Choosing moments to bound the energy of an acyclic C₁₂H₁₄ non-Kekulé diradical in the Hubbard model

The molecule is C₁₂H₁₄, with the SMILES [CH2]C(=C)C(=C)C=C([CH2])C(=C)C=C. Its 12 carbons, numbered in that order, have one π orbital each, and the 11 bonds are 1–2–3, 4–5, 6–7–8, 9–10, 11–12, 2–4, 4–6, 7–9 and 9–11. The Hamiltonian is H = −t Σ hᵢⱼ + U Σ nᵢ↑nᵢ↓, where hᵢⱼ = Σσ (c†ᵢσ cⱼσ + h.c.) hops along a bond. Here t = 1 and U = 6, so energies are in units of t.

E₀ is the lowest energy of this finite lattice model with 12 π electrons. Which of nine families of constraints raise a lower bound on it most cheaply?

Bounds are rounded outwards (lower ones down, upper ones up). Unless stated otherwise, gaps and percentages come from the printed numbers.

The Hückel levels are ±2.192, ±1.891, ±1.255, ±0.865, ±0.544 and 0 (twice), so 12 free electrons leave an open shell, with two in the two orbitals at 0, at a total of −13.49. With the interaction, the best determinant found, which breaks spin symmetry with |n↑ − n↓| up to 0.95, gives E₀ ≤ −3.537, and a Lanczos vector of spin 0 over 853,776 determinants gives E₀ ≤ −4.564. Their difference, 1.027, serves as the correlation energy.

A ground state makes the matrix ⟨A†B⟩ positive semidefinite for A, B in any list of operators, and has ⟨A†(Σnᵢ − 12)⟩ = 0, so the least ⟨H⟩ under these conditions is a lower bound. The first list has 1, cᵢσ, nᵢ, nᵢ↑nᵢ↓, cᵢ↑cᵢ↓, the spins Sᵢ and their adjoints. Averaging over spin rotations, particle–hole conjugation and the symmetry (1↔3) leaves 265 unknown moments, and the bound is −13.495, which up to rounding is no better than dropping the interaction. No state has the optimal moments found. They make atom 2 empty, single and double with probabilities p₀ = 0.000, p₁ = 1.000 and p₂ = 0.000, for which Cauchy–Schwarz limits √(⟨h₁₂⟩² + ⟨h₂₃⟩² + ⟨h₂₄⟩²) to √(8p₁)(√p₀ + √p₂) = 0.00, yet they have √(1.327² + 1.327² + 0.685²) = 2.00.

At atom 2 the equations of motion are
  [c₂↑, H] = −c₁↑ − c₃↑ − c₄↑ + 6n₂↓c₂↑,
  [n₂↓c₂↑, H] = 6n₂↓c₂↑ − (n₂↓c₁↑ − S⁻₂c₁↓ + c†₁↓c₂↑c₂↓) − (n₂↓c₃↑ − S⁻₂c₃↓ + c†₃↓c₂↑c₂↓) − (n₂↓c₄↑ − S⁻₂c₄↓ + c†₄↓c₂↑c₂↓).
They suggest some of these nine candidates, each taken together with adjoints, spin-rotated images and i ↔ j:
- Hubbard operators: nᵢ↓cᵢ↑ on the 12 atoms
- hops: Σσ c†ᵢσ cⱼσ on the 11 bonds
- singlet pairs: cᵢ↑cⱼ↓ − cᵢ↓cⱼ↑ on the 11 bonds
- spin-dressed electrons: Sᶻᵢcⱼ↑ + S⁻ᵢcⱼ↓ on the 11 bonds
- pair-dressed holes: c†ⱼ↓cᵢ↑cᵢ↓ on the 11 bonds
- spin-3/2 operators: S⁺ᵢcⱼ↓ on the 11 bonds
- spin twists: Sᵢ×Sⱼ on the 11 bonds
- distant spin dressings: Sᶻᵢcₖ↑ + S⁻ᵢcₖ↓ on the 14 pairs i, k two bonds apart
- three-site density matrices: ρ ⪰ 0 on the 14 connected triples

Each round tries every candidate left. The table gives the share of the remaining gap that it closes, and in brackets the moments that it adds. Of those that close at least 2% and a third of the round's largest share, the best per added moment is kept. A row ends when its family is kept. We stop after six rounds. Figures for sets whose bounds aren't printed use unrounded values.

candidate | round 1 | round 2 | round 3 | round 4 | round 5 | round 6
Hubbard operators | 87% (81) | 64% (81) | 19% (81) | 5% (46) | 23% (112)
hops | 62% (183) | 9% (183) | 26% (183) | 10% (132) | 7% (132) | 3% (132)
singlet pairs | 64% (46)
spin-dressed electrons | 0% (180) | 62% (180) | 26% (180) | 41% (132)
pair-dressed holes | 60% (158) | 25% (158) | 25% (158) | 0% (132) | 2% (264) | 14% (330)
spin-3/2 operators | 0% (114) | 35% (114) | 0% (114) | 0.4% (66) | 0% (66) | 0% (66)
spin twists | 0% (46) | 59% (46)
distant spin dressings | 0% (252) | 42% (252) | 4% (252) | 0.4% (227) | 11% (430) | 23% (541)
three-site density matrices | 85% (465) | 81% (452) | 73% (439)

round | added | moments | largest block | seconds for the kept set | E₀ ≥ | gap/correlation energy
1 | singlet pairs | 311 | 21 | 0.2 | −7.743 | 310%
2 | spin twists | 357 | 21 | 0.2 | −5.853 | 126%
3 | three-site density matrices | 796 | 21 | 2.1 | −4.908 | 33%
4 | spin-dressed electrons | 928 | 31 | 2.8 | −4.768 | 20%
5 | Hubbard operators | 1040 | 42 | 3.4 | −4.721 | 15%
6 | distant spin dressings | 1581 | 67 | 6.5 | −4.685 | 12%

The spin-dressed electrons work together with the singlet pairs: they raise the bound by under 0.001 in round 1, but by 1.955 in round 2. Once the spin twists are in, the gain from Hubbard operators falls from 2.037 to 0.248. Leaving one family out of the final set multiplies its gap by 1.05 (singlet pairs), 1.04 (spin twists), 1.18 (three-site density matrices), 2.4 (spin-dressed electrons), 1.50 (Hubbard operators) and 1.30 (distant spin dressings).

Here are some uncertified moments of the optima found, beside the symmetry-averaged trial state's. Some spin correlations are left out.

moment | round 1 | round 2 | round 6 | trial state
⟨n₁↑n₁↓⟩ | 0.053 | 0.054 | 0.033 | 0.032
⟨n₂↑n₂↓⟩ | 0.088 | 0.092 | 0.075 | 0.075
⟨n₄↑n₄↓⟩ | 0.085 | 0.095 | 0.075 | 0.075
⟨n₅↑n₅↓⟩ | 0.051 | 0.056 | 0.035 | 0.035
⟨n₆↑n₆↓⟩ | 0.071 | 0.079 | 0.057 | 0.053
⟨h₁₂⟩ | 1.156 | 1.012 | 0.796 | 0.796
⟨h₂₄⟩ | 1.128 | 0.922 | 0.559 | 0.536
⟨h₄₅⟩ | 1.131 | 1.045 | 0.836 | 0.857
⟨h₄₆⟩ | 1.132 | 0.999 | 0.773 | 0.705
⟨h₆₇⟩ | 1.127 | 0.959 | 0.750 | 0.667
⟨S₁·S₂⟩ | – | – | −0.396 | −0.402
⟨S₂·S₄⟩ | – | – | −0.177 | −0.179
⟨S₄·S₅⟩ | – | – | −0.427 | −0.449
⟨S₄·S₆⟩ | – | – | −0.331 | −0.314

The mean occupations per one-electron orbital, each rounded on its own, are:

level | round 1 | round 2 | round 6 | trial state
−2.192 | 1.967 | 1.903 | 1.709 | 1.704
−1.891 | 1.927 | 1.878 | 1.681 | 1.666
−1.255 | 1.938 | 1.785 | 1.597 | 1.573
−0.865 | 1.944 | 1.695 | 1.499 | 1.475
−0.544 | 1.842 | 1.527 | 1.405 | 1.410
0.000 | 1.000 | 1.000 | 1.000 | 1.000
0.544 | 0.158 | 0.473 | 0.595 | 0.590
0.865 | 0.057 | 0.305 | 0.501 | 0.525
1.255 | 0.063 | 0.215 | 0.403 | 0.427
1.891 | 0.073 | 0.122 | 0.319 | 0.334
2.192 | 0.033 | 0.097 | 0.291 | 0.296

With the multipliers checked in interval arithmetic, the families kept give −4.685 ≤ E₀ ≤ −4.564. For other values of U, here is the bracket with the first list and Hubbard operators, and the share of it that one more family closes.

U | 1 | 2 | 4 | 8 | 16
E₀ ≤ | −10.972 | −8.960 | −6.192 | −3.565 | −1.860
E₀ ≥ | −11.286 | −9.587 | −7.228 | −4.666 | −2.615
hops | 0% | 0% | 0% | 0% | 0%
singlet pairs | 0% | 0% | 0% | 0% | 0%
spin-dressed electrons | 64% | 62% | 60% | 60% | 63%
pair-dressed holes | 11% | 10% | 8% | 5% | 2%
spin-3/2 operators | 0% | 0% | 0% | 0% | 0%
spin twists | 0% | 0% | 0% | 0% | 0%
distant spin dressings | 59% | 50% | 37% | 23% | 12%
three-site density matrices | 37% | 32% | 32% | 36% | 38%